A spin glass with local fields on the simple cubic lattice, repeating every 27 sites

The infinite simple cubic lattice consists of the integer points (x, y, z), with metric R² = x² + y² + z². Spins σ = ±1 have H = −Σ J σσ′ − Σ η σ, with bonds on the pairs at R² = 1. The couplings have periods (3,0,0), (0,3,0) and (0,0,3). A cell's sites are a (0,0,0), b (1,0,0), c (2,0,0), d (0,1,0), e (1,1,0), f (2,1,0), g (0,2,0), h (1,2,0), i (2,2,0), j (0,0,1), k (1,0,1), l (2,0,1), m (0,1,1), n (1,1,1), o (2,1,1), p (0,2,1), q (1,2,1), r (2,2,1), s (0,0,2), t (1,0,2), u (2,0,2), v (0,1,2), w (1,1,2), x (2,1,2), y (0,2,2), z (1,2,2), A (2,2,2). Two letters name a bond, which may cross into the next cell. Unless listed, J = 1 and η = 0.

Sample 1: J = −1 on ab, be, dm, fo, gh, jp, kt, lo, tu, tw, vx, vy; η = −1 on e, w; η = 1 on k, n, o, t, A; η = −2 on f, q.
Sample 2: J = −1 on ag, aj, as, cf, eh, en, fo, kt, no, nq, sy, vy; η = −1 on e, k; η = 1 on v; η = −2 on b, j, l; η = 2 on y.
Sample 3: J = −1 on bh, cf, de, dg, fo, ir, jp, mp, mv, tw, ux, vw, yA; η = −1 on y; η = 1 on a, s; η = −2 on g; η = 2 on c, r, u, z.
Sample 4: J = −1 on bc, be, jk, lr, mn, nq, nw, pq, uA; η = −1 on c, o, w, A; η = 2 on d, m, p, r.

Bound each sample's ground-state energy per cell, E₀, over all configurations of the infinite lattice.

Per cell, E = −S + 2W, where S is the sum of the strengths |J| and |η|, and W is that sum over the broken (positive) terms. A loop with a negative product of J, or a path [a…b] with a negative product of J and its two end fields, must break one of these terms. If such loops and paths are weighted so that those through each term add to at most its strength, their total weight is at most W. Those tried here repeat no letter, paths have at most 6 terms, and loops must close in the infinite lattice.

Sample 1 has S = 92. Its shortest candidates have 3 terms ([en], [kq], [kt], [nq], [nw]), and the best weights give W ≥ 2. Breaking k, n in every cell (a single letter is a field) would pay for these, but gives admj no break. Allowing up to 4, 5 terms (61, 162 candidates) gives 15, 16.
The certificate puts weight 1 on abkj, bcut, denm, dfxv, firo, ghzy, jlrp, kqzt, loxu, mpyv, stwv, [onq], [wzA], [ebhq], [fclk], [fewn]. So E₀ ≥ −92 + 2·16 = −60.
Setting σ = +1 only on t breaks ab, be, bt, dm, fo, gh, jp, lo, st, tz, vx, vy, k, n, o, A, so W = 16 and E₀ = −60. The shortest loops and paths proved 13% of W.

Sample 2 has S = 92. Its shortest candidate has 3 terms ([vy]), and the best weights give W ≥ 1. Breaking vy in every cell would pay for it, but gives admj no break. Allowing up to 4, 5 terms (47, 112 candidates) gives 14, 15.
The certificate puts weight 1 on advs, abkj, acig, bcfe, dfom, ehzw, klut, mnqp, noxw, stzy, vxAy, [enk], [jmv], [jpy], [bhgy]. So E₀ ≥ −92 + 2·15 = −62.
Setting σ = +1 only on n breaks ag, aj, as, cf, eh, fo, kn, kt, mn, nw, sy, vy, v, y, so W = 15 and E₀ = −62. The shortest loops and paths proved 6.7% of W.

Sample 3 has S = 94. Its shortest candidates have 3 terms ([ag], [sy], [yz]), and the best weights give W ≥ 2. Breaking ag, y in every cell would pay for these, but gives abed no break. Allowing up to 4, 5, 6 terms (48, 119, 695 candidates) gives 15, 31/2, 16.
The certificate puts weight 1 on [ag], [yz], acfd, bhzt, dgyv, efon, hirq, jlrp, knwt, mnqp, moxv, suAy, [cig], [rAxu], [svwz], abedmj. So E₀ ≥ −94 + 2·16 = −62.
Setting σ = +1 on the whole cell breaks bh, cf, de, dg, fo, ir, jp, mp, mv, tw, ux, vw, yA, g, y, so W = 16 and E₀ = −62. The shortest loops and paths proved 13% of W.

Sample 4 has S = 93. Its shortest candidates have 3 terms ([mo], [or], [rA]), and the best weights give W ≥ 2. Breaking rA, o in every cell would pay for these, but gives abkj no break. Allowing up to 4, 5, 6 terms (42, 131, 736 candidates) gives 25/2, 25/2, 13.
The certificate puts weight 1 on [mo], [rA], abkj, bcut, denm, ghqp, jlrp, knwt, norq, suAy, [cad], [dvw], befcih. So E₀ ≥ −93 + 2·13 = −67.
Setting σ = +1 on the whole cell breaks bc, be, jk, lr, mn, nq, nw, pq, uA, c, o, w, A, so W = 13 and E₀ = −67. The shortest loops and paths proved 15% of W.

All this took 0.9 s.